Quenched free energy of a disordered hard-core gas on a chain

No two neighbouring sites of an infinite chain may both be occupied. A step adds a site, with weight u if occupied or v if empty. Steps are independently of type A with (u, v) = (2, 1) or B with (u, v) = (1, 2), with probabilities 4/5 and 1/5. Bound γ = lim ⟨ln Z⟩/N = −βf per step.

Bounds are rounded outwards (lower ones down, upper ones up), and the gaps between them come from the printed numbers.

The state is the last site, empty or occupied. From the old state (row) to the new (column), the transfer matrices are A = [1 2; 1 0] and B = [2 1; 2 0].

By Jensen, averaging Z itself bounds γ from above: (4/5)A + (1/5)B = [6 9; 6 0]/5 has the characteristic polynomial 25λ² − 30λ − 54 and top eigenvalue (3 + 3√7)/5 ≈ 2.1875, so γ ≤ 0.7828. Multiplying each type's matrix by some c > 0 only adds ⟨ln c⟩ to γ, but can improve this annealed bound (Morita). Annealing shifts the types' frequencies to 0.736 and 0.264, and c = (3, 2) counters that. It gives [16 26; 16 0]/5, with eigenvalue (8 + 4√30)/5 ≈ 5.98178, and subtracting (4/5) ln 3 + (1/5) ln 2 leaves γ ≤ 0.7712. Such weights on runs of 2, 3 and 4 steps give 0.770924, 0.770886 and 0.7708777. From below, ln Z is convex in the entries' logarithms, so each entry may be replaced by its geometric mean: [1.1487 1.7411; 1.1487 0] has eigenvalue 2.1007, and γ ≥ 0.7422.

End the product of matrices with the column e = (2, 1), which doesn't change γ. A step M after the k steps W multiplies Z by a weighted mean of the ratios of WMe's components to We's, whatever came earlier. So the mean logarithms of the least and greatest ratio bound γ.
k = 0: Ae = (4, 2): 2; Be = (5, 4): 5/2 to 4. So (4/5) ln 2 + (1/5) ln(5/2) ≤ γ ≤ (4/5) ln 2 + (1/5) ln 4, or 0.737 ≤ γ ≤ 0.832.
k = 1: AAe = (8, 4): 2; ABe = (13, 5): 5/2 to 13/4; BAe = (10, 8): 2; BBe = (14, 10): 5/2 to 14/5. So (4/5) ln 2 + (1/5) ln(5/2) ≤ γ ≤ (4/5) ln 2 + (4/25) ln(13/4) + (1/25) ln(14/5), or 0.737 ≤ γ ≤ 0.785.
k = 2: AAAe = (16, 8): 2; AABe = (23, 13): 23/8 to 13/4; ABAe = (26, 10): 2; ABBe = (34, 14): 34/13 to 14/5; BAAe = (20, 16): 2; BABe = (31, 26): 31/10 to 13/4; BBAe = (28, 20): 2; BBBe = (38, 28): 19/7 to 14/5. So 0.764 ≤ γ ≤ 0.785.
k = 3: AAAAe = (32, 16): 2; AAABe = (49, 23): 23/8 to 49/16; AABAe = (46, 26): 2; AABBe = (62, 34): 34/13 to 62/23; ABAAe = (52, 20): 2; ABABe = (83, 31): 31/10 to 83/26; ABBAe = (68, 28): 2; ABBBe = (94, 38): 19/7 to 47/17; BAAAe = (40, 32): 2; BAABe = (59, 46): 23/8 to 59/20; BABAe = (62, 52): 2; BABBe = (82, 68): 34/13 to 82/31; BBAAe = (56, 40): 2; BBABe = (88, 62): 31/10 to 22/7; BBBAe = (76, 56): 2; BBBBe = (104, 76): 19/7 to 52/19. So 0.7646 ≤ γ ≤ 0.7736.

Gaps are relative to the plain annealed bound's excess over the last row's midpoint, 0.0119.
k | sequences | γ ≥ | γ ≤ | gap | time
3 | 16 | 0.7646 | 0.7736 | 76% | <0.01 s
4 | 32 | 0.7696 | 0.7736 | 34% | <0.01 s
5 | 64 | 0.7696 | 0.7715 | 16% | <0.01 s
6 | 128 | 0.77063 | 0.77142 | 6.6% | <0.01 s
7 | 256 | 0.77063 | 0.77099 | 3.0% | <0.01 s
8 | 512 | 0.77082 | 0.77099 | 1.4% | <0.01 s
10 | 2,048 | 0.770866 | 0.770897 | 0.26% | 0.01 s
12 | 8,192 | 0.7708736 | 0.7708799 | 0.053% | 0.05 s
14 | 32,768 | 0.7708751 | 0.7708765 | 0.012% | 0.2 s
16 | 131,072 | 0.77087549 | 0.77087574 | 0.0021% | 0.6 s

The periodic chain AABAA = [33 26; 19 14] grows at 0.7729 per step, above γ. Long pure stretches, with eigenvalues 2 and 1 + √3, give 0.7555, below γ.